The transverse-field Ising model on a polyhedron of 8 triangles and 2 quadrilaterals, at Γ = 1

With Pauli matrices on 8 sites, H = C − Γ Σ Xᵢ and C = Σ J ZᵢZⱼ over 16 bonds:
J = −1 on 1–2, 1–4, 1–7, 2–3, 2–4, 2–8, 3–4, 3–6, 4–5, 4–6, 4–7, 5–6, 5–7, 6–7, 6–8, 7–8
Bound the lowest energy E₀.

Bounds are rounded outwards (lower ones down, upper ones up), and the values g(b) are rounded down before they are summed. Errors come from the printed bounds.

C is least, −16, in 2 configurations, such as all up. So −16 − 8×1 = −24 ≤ E₀ ≤ −16. Give each site half of its bonds' energy, of size at most ½Σ|J|. Xᵢ anticommutes with that, so E₀ ≥ −4×√(1² + 1.5²) − √(1² + 2²) − 2×√(1² + 2.5²) − √(1² + 3²) ≥ −17.995.

No off-diagonal element is positive, so E₀ ≥ min Hψ/ψ over configurations, for any ψ > 0 (Barta). Take ψ = r^(C/2) with r = 0.677. If flipping site i raises C by 2bᵢ, then Hψ/ψ = Σ g(bᵢ) with g(b) = −b/2 − 0.677ᵇ, which is at least −3.097 at b = 6, −2.643 at 5, −2.211 at 4, −1.811 at 3, −1.459 at 2, −1.177 at 1, −1 at 0, −0.978 at −1, −1.182 at −2, −1.723 at −3, −2.761 at −4, −4.532 at −5, −7.387 at −6. The worst configuration at each value of C:
C | configurations | down spins of the worst | Hψ/ψ
−16 | 2 | {} | g(6) + 2g(5) + g(4) + 4g(3) ≥ −17.838
−10 | 8 | {1…7} | g(6) + 5g(3) + g(2) + g(−3) ≥ −15.334
−8 | 2 | {2} | 2g(5) + g(4) + g(3) + 3g(1) + g(−4) ≥ −15.6
−6 | 10 | {6} | 2g(4) + 2g(3) + 3g(1) + g(−5) ≥ −16.107
−4 | 34 | {4} | 3g(3) + g(2) + 3g(1) + g(−6) ≥ −17.81
−2 | 34 | {2,5} | 2g(3) + g(2) + 3g(1) + g(−3) + g(−4) ≥ −13.096
0 | 48 | {1,6} | 2g(2) + 4g(1) + g(−3) + g(−5) ≥ −13.881
2 | 62 | {1,2,3,5,6,7} | 5g(1) + g(0) + g(−3) + g(−6) ≥ −15.995
4 | 38 | {1,2,6} | 2g(1) + g(0) + 3g(−1) + g(−2) + g(−5) ≥ −12.002
6 | 14 | {2,5,6,7} | g(1) + 4g(−1) + g(−2) + g(−3) + g(−4) ≥ −10.755
8 | 4 | {2,6,7} | g(0) + 3g(−1) + 3g(−3) + g(−4) ≥ −11.864
So Barta's bound is E₀ ≥ −17.838.

The eigenvector certifies −17.07398 ≤ E₀ ≤ −17.07397. It has mean X ≈ 0.27, and weight ≈ 0.86 on the 2 minima of C. Optimized Barta and Rayleigh bounds, with sizes counted after symmetry, and errors from that upper end relative to the 1.07397 that it gains below −16:
  log ψ ∝ C (1 parameter): −17.830 (70%) and −16.929 (13%)
  a weight per bond (10 parameters): −17.438 (34%) and −16.951 (11%)
  + ZᵢZⱼ at distance 2 (18 parameters): −17.159 (7.9%) and −17.024 (4.7%)
  + any function of each bᵢ (30 parameters, 0.1 s): −17.0776 (0.34%) and −17.07324 (0.068%)
Minimizing ⟨H⟩ subject only to ⟨O†O⟩ ≥ 0 needs no enumeration. It gives −17.231 (15%; 60 moments) with O spanned by 1 and single Paulis, −17.231 (15%; 143 moments) with bond ZZ too and −17.0791 (0.48%; 853 moments, 0.8 s) with all bond strings.

The two simple lower bounds at other fields, each retuned:
Γ | anticommutation ≥ | r | Barta ≥ | E₀ ≤
0.25 | −16.14 | 0.53 | −16.20 | −16.06
3 | −29.08 | 0.8326 | −27.78 | −26.18
10 | −81.71 | 0.9491 | −81.03 | −80.44